The order of levels in a linear-plus-quartic potential in three dimensions

A particle in three dimensions has H = −∇² + V with V = r⁴ − r/4 (ħ²/2m = 1). Let E(n, ℓ) be the level with n radial nodes and angular momentum ℓ ≥ 0. Place E(1, 0) among the nodeless levels E(0, ℓ).

Bounds are rounded outwards (lower ones down, upper ones up). Percentages come from the rounded numbers as printed.

Sector ℓ = 0. Here ∇²ψ = ψ″ + 2ψ′/r, with weight r². The harmonic potential V₀ = 4r² has levels eₙ = 2(4n + 3). Since
  V − V₀ + 9/2 = r⁴ − 4r² − r/4 + 9/2 = (r − 3/2)²(r² + 3r + 2/3) + (25/12)(r − 6/5)² ≥ 0
min–max gives E(1, 0) ≥ 14 − 9/2 = 19/2.

Take φ = r² e^(−4r) and the orthogonal χ = (r − 7/8)φ. Matrix elements are taken as (g, Hh) = ∫(g′h′ + Vgh). Averaging over the normalized φ², ⟨rⁿ⁺¹⟩/⟨rⁿ⟩ = (n + 7)/8, so ⟨1/r²⟩ = 32/15, ⟨1/r⟩ = 4/3, ⟨r⟩ = 7/8, ⟨r²⟩ = 7/8, ⟨r³⟩ = 63/64, ⟨r⁴⟩ = 315/256, ⟨r⁵⟩ = 3465/2048 and ⟨r⁶⟩ = 10395/4096. Then
  (φ, Hφ) = ⟨r⁴ − r/4 + 16 − 16/r + 4/r²⟩ = 315/256 − 7/32 + 16 − 64/3 + 128/15 = 5391/1280
  (φ, Hχ) = ⟨r⁵ − 7r⁴/8 − r²/4 + 519r/32 − 34 + 20/r − 7/(2r²)⟩ = 3465/2048 − 2205/2048 − 7/32 + 3633/256 − 34 + 80/3 − 112/15 = −543/2560
  (χ, Hχ) = ⟨r⁶ − 7r⁵/4 + 49r⁴/64 − r³/4 + 263r²/16 − 13361r/256 + 225/4 − 91/(4r) + 49/(16r²)⟩ = 10395/4096 − 24255/8192 + 15435/16384 − 63/256 + 1841/128 − 93527/2048 + 225/4 − 91/3 + 98/15 = 117829/81920
  ‖χ‖² = ⟨r² − 7r/4 + 49/64⟩ = 7/8 − 49/32 + 49/64 = 7/64
The Ritz values solve (E − 5391/1280)(E − 117829/8960) = 294849/716800, so E(0, 0) ≤ 77783/8960 − √((20023/4480)² + 294849/716800) < 4.17 and E(1, 0) ≤ 77783/8960 + √((20023/4480)² + 294849/716800) < 13.20.

Sector ℓ = 1, where ψ = rf(r) times a harmonic and the weight is r⁴. The state f = e^(−a²r²/2) has ⟨rⁿ⁺²⟩/⟨rⁿ⟩ = (n + 5)/(2a²) and ⟨r⟩ = 8/(3√π·a), and kinetic energy 5a²/2. So ⟨H⟩ = 5a²/2 + 35/(4a⁴) − 2/(3√π·a), which has a minimum near a = 1.38, and a = 4/3 gives E(0, 1) ≤ 40/9 + 2835/1024 − 1/(2√π) < 6.94.

Sector ℓ = 3, where ψ = r³f(r) times a harmonic and the weight is r⁸. Here H ≥ inf U with U = V + div W − W² and div W = W′ + 8W/r. For W = 2r,
  div W = 18 and W² = 4r²
  U = r⁴ − 4r² − r/4 + 18
  U − 27/2 = r⁴ − 4r² − r/4 + 9/2 = (r − 3/2)²(r² + 3r + 2/3) + (25/12)(r − 6/5)² ≥ 0
so E(0, 3) ≥ 27/2 = 13.5.

So E(0, 1) < E(1, 0) < E(0, 3), with 9.50 ≤ E(1, 0) ≤ 13.20, a width of 48% of its numerical height above E(0, 0). These bounds don't place E(0, 2). Numerically (uncertified), E(1, 0) ≈ 11.365, E(0, 0) ≈ 3.578, E(0, 1) ≈ 6.831, E(0, 2) ≈ 10.525 and E(0, 3) ≈ 14.573.